How low can the lattice energy of rigid-ion ZnBe₂N₂ be, over all crystal structures?

Ions are modelled as classical hard spheres with central point charges: Zn²⁺ of radius 0.6 Å, Be²⁺ of radius 0.35 Å and N³⁻ of radius 1.45 Å. Two ions that don't overlap have the energy Z_i Z_j/r, with r in Å, so the unit is e²/(4πε₀ Å), about 14.4 eV. The radii only define a model, which needn't reproduce a real compound. Bound E₀, the infimum of the Ewald energy per formula unit over all periodic arrangements with the composition ZnBe₂N₂, at any density and with any cell.

Bounds are rounded outwards (lower ones down, upper ones up), and the separate crystals' energies up. Gaps come from the printed bounds, as does the final percentage saved, which is rounded up.

Onsager spreads each charge over its ion's surface. By Newton's theorem no pair energy changes, and the total with the self-energies Z²/(2R) is a nonnegative field energy. So E₀ ≥ −(4/0.6 + 8/0.35 + 18/1.45)/2 ≈ −(6.6667 + 22.8571 + 12.4138)/2 ≥ −20.97. Shells of like sign may overlap, since that only lowers their repulsion. So the cations' shells can grow by δ if the anions' shrink by δ. The best δ solves 4/(0.6 + δ)² + 8/(0.35 + δ)² = 18/(1.45 − δ)², and δ = 0.42 gives E₀ ≥ −(4/1.02 + 8/0.77 + 18/1.03)/2 ≈ −(3.9216 + 10.3896 + 17.4757)/2 ≥ −15.90.

The contact distances are Zn–Zn 1.2, Zn–Be 0.95, Zn–N 2.05, Be–Be 0.7, Be–N 1.8, N–N 2.9, and the radius ratios are 0.41 and 0.24. Each structure type (or its antitype) below has its free parameters tuned within a range and is shrunk until ions touch. Only the nearest shells are listed.
type | N around Zn | N around Be | touching, to 0.5% | volume (Å³) | E, at most
La₂O₂S (c/a = 1.57) | 6 at 2.08, 6 at 3.63 | 4 at 1.80, 1 at 2.87 | Be–N, N–N | 35.9 | −13.473
The first is P-3m1 with a = 2.978 and c/a = 1.569, N at (1/3, 2/3, 0.25), Be at (1/3, 2/3, 0.636), Zn at (0, 0, 0). Separate crystals, (1/3) Zn₃N₂ (corundum type, −12.201 each) + (2/3) Be₃N₂ (La₂O₃ type, −13.473 each), give −13.049.
The La₂O₂S type lies 2.427 above the better smearing bound. No shells overlap in it, so all of that is field energy.

More generally, replace each pair energy by a smooth h_ij(r) that is no larger beyond contact. If the matrix of Fourier transforms ĥ_ij(k) is positive semidefinite, the sum of h over all pairs and self-pairs is a sum of squares over k, so E₀ ≥ −[h_ZnZn(0) + 2h_BeBe(0) + 2h_NN(0)]/2. A semidefinite program takes h_ij as a Gaussian-smoothed pair energy plus a polynomial in r² times a Gaussian, and interval arithmetic verifies it. Its dual is the relaxed optimum, a set of neighbour shells (uncertified, and counted only above 0.02 neighbours) that no crystal need have. Gaps are relative to the best lattice energy found.
method | N touching Zn | N touching Be | h_ZnZn(0), h_BeBe(0), h_NN(0) | lower bound | gap | seconds (per Gaussian width)
ionic radii | – | – | 6.667, 11.429, 6.207 | −20.97 | 56% | –
shifted radii | – | – | 3.922, 5.195, 8.738 | −15.90 | 18% | –
degree 3 | 4.86 | 5.75 | 3.099, 3.932, 8.824 | −14.306 | 6.2% | 1.6
degree 7 | 4.3 | 4.91 | 3.081, 3.804, 8.481 | −13.826 | 2.6% | 2.9
degree 15 | 4.34 | 4.84 | 3.059, 3.792, 8.479 | −13.801 | 2.4% | 5.0
degree 23 | 4.34 | 4.84 | 3.058, 3.791, 8.480 | −13.800 | 2.4% | 10
So −13.800 ≤ E₀ ≤ −13.473.

nearest shells | relaxed optimum | La₂O₂S type
Zn around Zn | 5.64 at 2.81, 5.99 at 3.78 | 6 at 2.98, 2 at 4.67
Be around Zn | 4.48 at 2.57, 16.8 at 4.45 | 6 at 2.42, 6 at 3.43
N around Zn | 4.34 at 2.05, 6.06 at 3.51 | 6 at 2.08, 6 at 3.63
Be around Be | 8.62 at 2.33, 6.68 at 3.15 | 3 at 2.14, 6 at 2.98
N around Be | 4.84 at 1.80, 9.28 at 3.22 | 4 at 1.80, 1 at 2.87
N around N | 13.1 at 2.90, 11.6 at 4.56 | 6 at 2.90, 6 at 2.98
Without the hard cores between like charges, the bound falls to −14.205, and the optimum has N–N pairs at 2.62.

So forming ZnBe₂N₂ from the separate crystals above can save at most 5.8% of their lattice energy.